²³Na in the p1/2–s1/2–d5/2 shell model with a surface delta force, spin 1/2

²³Na is modelled as five protons and six neutrons outside an inert ¹²C core, in the finite basis of the orbits 0p1/2, 1s1/2 and 0d5/2 at ε = 0, 3.1 and 3.9 MeV. They interact only through the surface delta force −4πA δ(Ω₁₂), with all radial integrals set to 1 and A = 1 MeV for pairs of isospin 0 and 0.8 MeV for isospin 1. Bound E, the lowest of the 528 levels with spin I = 1/2 and either parity.

After allowing for any numerical error, bounds are rounded outwards (lower ones down, upper ones up). Gaps come from the printed numbers, and each set of other percentages is rounded to sum to 100%.

Diagonal elements of the interaction V, in MeV:
p1/2–p1/2, J = 0, 1: −0.80, −1.00
p1/2–s1/2, J = 0, 1: −2.00, −1.33 (T = 0) and 0, −0.53 (T = 1)
p1/2–d5/2, J = 2, 3: −2.00, −1.14 (T = 0) and 0, −0.69 (T = 1)
s1/2–s1/2, J = 0, 1: −0.80, −1.00
s1/2–d5/2, J = 2, 3: −0.80, −2.00 (T = 0) and −0.96, 0 (T = 1)
d5/2–d5/2, J = 0…5: −2.40, −1.63, −0.55, −0.91, −0.23, −1.43
Between J = 0 pairs in p1/2, s1/2, d5/2, V ≈ [−0.80, −0.80, −1.39; −0.80, −0.80, −1.39; −1.39, −1.39, −2.40].

Average over all determinants of protons (p1/2)² (s1/2)² (d5/2)¹, neutrons (p1/2)² (s1/2)² (d5/2)². Pair counts times means of the unrounded V, isospin 0 then 1, are 3·(−1.000) + 3·(−0.800) for p1/2–p1/2, 4·(−1.500) + 12·(−0.400) for p1/2–s1/2, 3·(−1.500) + 9·(−0.400) for p1/2–d5/2, 3·(−1.000) + 3·(−0.800) for s1/2–s1/2, 3·(−1.500) + 9·(−0.400) for s1/2–d5/2 and (7/6)·(−1.286) + (11/6)·(−0.480) for d5/2–d5/2. With Σε = 24.1, this centroid, taken without regard to spin, is −16.08.

H is the sum over 55 pairs of V + (ε₁ + ε₂)/10, whose lowest eigenvalues, with their (J, T), are at least −3.434 (0⁺, 1), −2.375 (1⁺, 0), −2.168 (3⁺, 0) and −1.691 (0⁻, 0). So E ≥ 55·(−3.434) ≥ −188.87. By Sasaki's bound one pair state holds at most (11 − 1)/2 = 5 pairs, so filling the multiplets gives E ≥ 15·(−3.434) + 15·(−2.375) + 25·(−2.168) ≥ −141.34.

Minimizing ⟨H⟩ over two-body density matrices that obey necessary conditions gives a lower bound. Coupled to good angular momentum, the matrix has 30 entries, with ⟨I²⟩ = 3/4 and ⟨T²⟩ ≥ 3/4. D, Q and G require ⟨O†O⟩ ≥ 0 for O = aa, a†a† and a†a, and T1 and T2 require ⟨O†O + OO†⟩ ≥ 0 for a†a†a† and a†a†a, in blocks labelled by the rank, parity and isospin of O. Where a row's optimum clearly violates a block not yet imposed, one is named.
conditions | blocks, largest size | E ≥ | gap | violated eigenvalue | time
D | 16, 3 | −136.32 | 1347% | G(1⁺, 0): −7.3 | 20 ms
DQ | 32, 3 | −92.24 | 816% | G(1⁺, 0): −3.5 | 30 ms
DG | 36, 3 | −34.04 | 116% | Q(1⁺, 0): −0.20 | 30 ms
DQG | 52, 3 | −33.09 | 105% | T2(3/2⁺, 1/2): −0.27 | 40 ms
+T1 | 75, 8 | −30.08 | 68% | T2(3/2⁺, 1/2): −0.14 | 70 ms
+T2 | 102, 24 | −28.03 | 44% | – | 0.2 s
From above, diagonalization in the better parity sector (3,188 states, 0.5 s) gives −24.39. So −28.03 ≤ E ≤ −24.39 MeV, with the lower bound from the +T2 row, whose own certificate isn't printed. Gaps to that upper bound are shares of 8.31 MeV, the trial state's gain below the centroid.

In the trial state, the DQG certificate's squares make up its gap of 8.70 MeV (G 90%, D 7%, Q 3%). Of its 20 G blocks, these matter most. Listed, from unrounded values, are the lowest eigenvalue at the DQ optimum, the MeV lost if the block is dropped, its squares' value in the trial state, and the main transitions in its leading square.
block | eigenvalue | loss | value | transitions
(3⁺, 0) | −2.14 | 4.3 | 1.38 | 41% d5/2→s1/2, 30% d5/2→d5/2, 29% s1/2→d5/2
(1⁺, 1) | −1.54 | 1.8 | 1.38 | 47% d5/2→d5/2, 29% p1/2→p1/2, 24% s1/2→s1/2
(3⁺, 1) | −0.39 | 1.6 | 2.65 | 40% d5/2→s1/2, 31% s1/2→d5/2, 29% d5/2→d5/2
(1⁺, 0) | −3.50 | 1.6 | 0.33 | 51% d5/2→d5/2, 41% p1/2→p1/2, 8% s1/2→s1/2
(3⁻, 0) | −1.80 | 0.70 | 0.30 | 79% d5/2→p1/2, 21% p1/2→d5/2
(2⁺, 1) | −0.39 | 0.51 | 1.18 | 41% d5/2→s1/2, 34% d5/2→d5/2, 25% s1/2→d5/2
(0⁻, 1) | −0.70 | 0.30 | 0.19 | 86% s1/2→p1/2, 14% p1/2→s1/2
(1⁻, 0) | −2.95 | 0.20 | 0.15 | 80% s1/2→p1/2, 20% p1/2→s1/2

The orbits' occupations (uncertified), and the number of pairs in the fullest J = 0 isotriplet:
optimum | p1/2 | s1/2 | d5/2 | pairs
DQ | 2.57 | 2.00 | 6.43 | 24.30
DQG | 3.48 | 2.06 | 5.45 | 3.67
+T1 | 3.54 | 2.38 | 5.08 | 3.57
+T2 | 3.68 | 2.65 | 4.67 | 3.19
diagonalization | 3.81 | 2.22 | 4.97 | 3.00

The lowest level of each of these spins, with the same H, has these two lower bounds and upper bound:
I | DQG | +T2 | E ≤
1/2 | −33.09 | −28.03 | −24.39
3/2 | −32.94 | −27.76 | −24.54
5/2 | −32.69 | −27.24 | −24.74
7/2 | −32.29 | −26.44 | −23.48
9/2 | −31.73 | −25.35 | −22.17
11/2 | −30.96 | −23.95 | −20.64
13/2 | −29.97 | −22.26 | −20.41
These figures can't order I = 1/2, 3/2, 7/2 or 9/2 against I = 5/2. Above the I = 5/2 level, I = 11/2 lies at 0.79 to 6.60 and I = 13/2 lies at 2.48 to 6.83 MeV.